Delsarte–Yudin and Cohn–Woo three-point bounds for 13 particles on the sphere S⁵ with the Yukawa repulsion exp(−r)/r

N = 13 classical particles lie on the unit sphere in ℝ⁶, and r is the chord between two. The energy E sums exp(−r)/r over all 78 pairs, and E₀ is its minimum.

Bounds are rounded outwards (lower ones down, upper ones up). The percentages that pairs and triples leave or close come from the printed bounds.

Write exp(−r)/r as f(t), with t = x·y = 1 − r²/2. The zonal polynomials of S⁵ are P₁ = t, P₂ = (6t² − 1)/5, P₃ = (8t³ − 3t)/5, P₄ = (80t⁴ − 48t² + 3)/35, … By the addition theorem, each structure factor S_k = 1 + (2/13) Σ_pairs P_k(t) is a sum of squares. For h = Σ c_k P_k,
E = 84.5 c₀ − 6.5 h(1) + Σ_pairs (f − h) + 6.5 Σ_(k≥1) c_k S_k,
so E₀ ≥ 84.5 c₀ − 6.5 h(1) if h ≤ f and c₁, c₂, … ≥ 0.

Where should h touch f? The uniform moments are ⟨t^j⟩ = 0, 1/6, 0, 1/16, … If S₁ to S_m vanished, a particle's 12 partners would have Σ t^j = 13⟨t^j⟩ − 1 = −1, 7/6, −1, −3/16, … up to j = m. Rule m, the Gauss or Radau quadrature for these sums, puts w partners at each root t of a polynomial. As f's derivatives are nonnegative, its Hermite interpolant there is an h ≤ f. Each has c_k ≥ 0, and proves E₀ ≥ 6.5 Σ w f. The last column is the rule's own 1 + Σ w P_(m+1)(t), which no real configuration can make negative. All entries are calculated from the unrounded t and w.
m | polynomial | t (w) | f(t) | lower bound | S_(m+1)
1 | 12t + 1 | −1/12 (12) | 0.1559 | 12.160 | −1.3
2 | (t + 1)(66t − 1) | −1 (1.16), 0.015 (10.84) | 0.06767, 0.1751 | 12.844 | −0.26
3 | 36t² + 30t − 1 | −0.865 (1.54), 0.032 (10.46) | 0.07503, 0.1788 | 12.9041 | 2.4
At m = 4, the rule has a root outside (−1, 1). Rule 3 has S₅ = 0.86, S₆ = 0.61, S₇ = 0.94, S₈ = 1.2, S₉ = 1.2, and nothing negative up to k = 16, so by duality those degrees add nothing.

For an explicit h of degree 3, round the nodes to −0.9, −0.9, 0, 0 (doubled where h is tangent). Calculated unrounded and shown to 6 decimals, f's divided differences are
order 0: 0.073032, 0.073032, 0.171909, 0.171909
order 1: 0.056683, 0.109864, 0.207513
order 2: 0.05909, 0.108499
order 3: 0.054899
h = 0.073032 + 0.056683(t + 0.9) + 0.05909(t + 0.9)² + 0.054899(t + 0.9)²t
= 0.171909 + 0.207513t + 0.157908t² + 0.054899t³
= 0.198228 + 0.2281 P₁ + 0.13159 P₂ + 0.034312 P₃.
Here f − h = (t + 0.9)²t² f⁽⁴⁾(ξ)/24 ≥ 0, h(1) = 0.59223 and E₀ ≥ 12.900.

Could real particles follow rule 3? Call its shells A, B. The polynomials ℓ_a = Σ ℓ_ak P_k that are 1 on shell a and 0 on the others are 0.0358 − 1.1142 P₁, 0.9642 + 1.1142 P₁. Sums of their products would be uniform averages, so a pair in shell c, at t, would carry 13 Σ ℓ_ak ℓ_bk P_k(t)/n_k − ℓ_a(1)δ_bc − ℓ_b(1)δ_ac triangles with the other sides a and b, where n_k = 1, 6 counts harmonics. The table uses the unrounded t and ℓ.
ab on c | Gram determinant | count
AA on A | −2.543 | −0.154
AB on A | −0.451 | 0.698
BB on A | 0.247 | 9.759
AA on B | −0.451 | 0.103
AB on B | 0.247 | 1.44
BB on B | 0.997 | 8.016
The count is negative for AA on A. The count is positive, although a negative determinant forbids the triangle, for AB on A and AA on B. About one particle, each of its B partners would see others at azimuthal cosines −0.867 (×1.44), 0.031 (×8.016), so (from the unrounded values) their structure factors on S⁴ would start 0, 0, 0.11, 2.41, 0.98, 0.37.

For three distinct particles x, y, z let u = x·y, v = x·z, p = y·z − uv and q = (1 − u²)(1 − v²). The zonal polynomials of the azimuths about x become Q₀ = 1, Q₁ = p, Q₂ = (5p² − q)/4, Q₃ = (7p³ − 3pq)/4, Q₄ = (21p⁴ − 14p²q + q²)/8, Q₅ = (33p⁵ − 30p³q + 5pq²)/8, … Averaged over triples, M_k[i, j] = 11⟨u^i v^j Q_k⟩ + ⟨u^(i+j) (1 − u²)^k⟩ is positive semidefinite, by the same addition theorem, and the Gram determinant requires q ≥ p². A semidefinite program adds this up to total degree D, and interval arithmetic verifies its bound.
D | moments | nearest shells t (w) with w > 0.06, uncertified | lower bound | seconds
6 | 22 | −1 (0.8), −0.65 (0.9), 0.02 (9.9), 0.24 (0.4) | 12.9251 | 0.3
8 | 40 | −1 (0.5), −0.86 (0.8), −0.09 (4.7), 0.09 (5.8), 0.31 (0.2) | 12.9500 | 0.2
10 | 66 | −1 (0.7), −0.83 (0.4), −0.44 (0.4), −0.03 (7.4), 0.15 (3) | 12.9540 | 0.5
12 | 101 | …, −0.87 (0.3), −0.7 (0.3), −0.17 (1.7), 0.02 (8), 0.24 (1.1) | 12.9562 | 1.9
14 | 146 | …, −0.77 (0.3), −0.39 (0.2), −0.06 (4.6), 0.06 (5.2), 0.27 (0.7) | 12.9573 | 3.2
16 | 203 | …, −0.53 (0.1), −0.14 (1.8), 0.02 (7.5), 0.2 (1.2), 0.33 (0.2) | 12.9576 | 47

The best of 1000 numerical descents has, numerically, 2 kinds of site (8 + 5). Its pairs lie at t = −1 (×4), −0.809 (×5), 0 (×64), 0.309 (×5), where f = 0.06767, 0.07847, 0.1719, 0.2625 (at the unrounded t). Its verified energy gives 12.9576 ≤ E₀ ≤ 12.9780. Random positions average 17.740, so the correlation energy (the amount that the upper bound saves) is 4.762. Pairs alone leave 1.6% of the correlation energy. Triples close 28.4% of that at D = 6, 62.1% at D = 8, 67.5% at D = 10, 70.5% at D = 12, 72.0% at D = 14 and 72.4% at D = 16, leaving 0.43%.

At D = 8 the gain over pairs (uncertified) falls to 95% without q ≥ p², 76% without M₀, 39% without M₁ and 64% without M₂. It stays above 95% without any one of M₃ and M₄. At D = 16, S₁ to S₅ are 0, 0.0071, 0.023, 2.6, 0.31 in the relaxed optimum (where 0 means under 10⁻⁴) and 0, 0.031, 0, 2.6, 0.41 in the trial. On the trial, the certificate's slack comes from M₂ (94%) and smaller terms (6%). No pair's slack can exceed the gap, so interval bounds on it show that a ground state has every r in [0.34, 0.48] or [0.73, 2].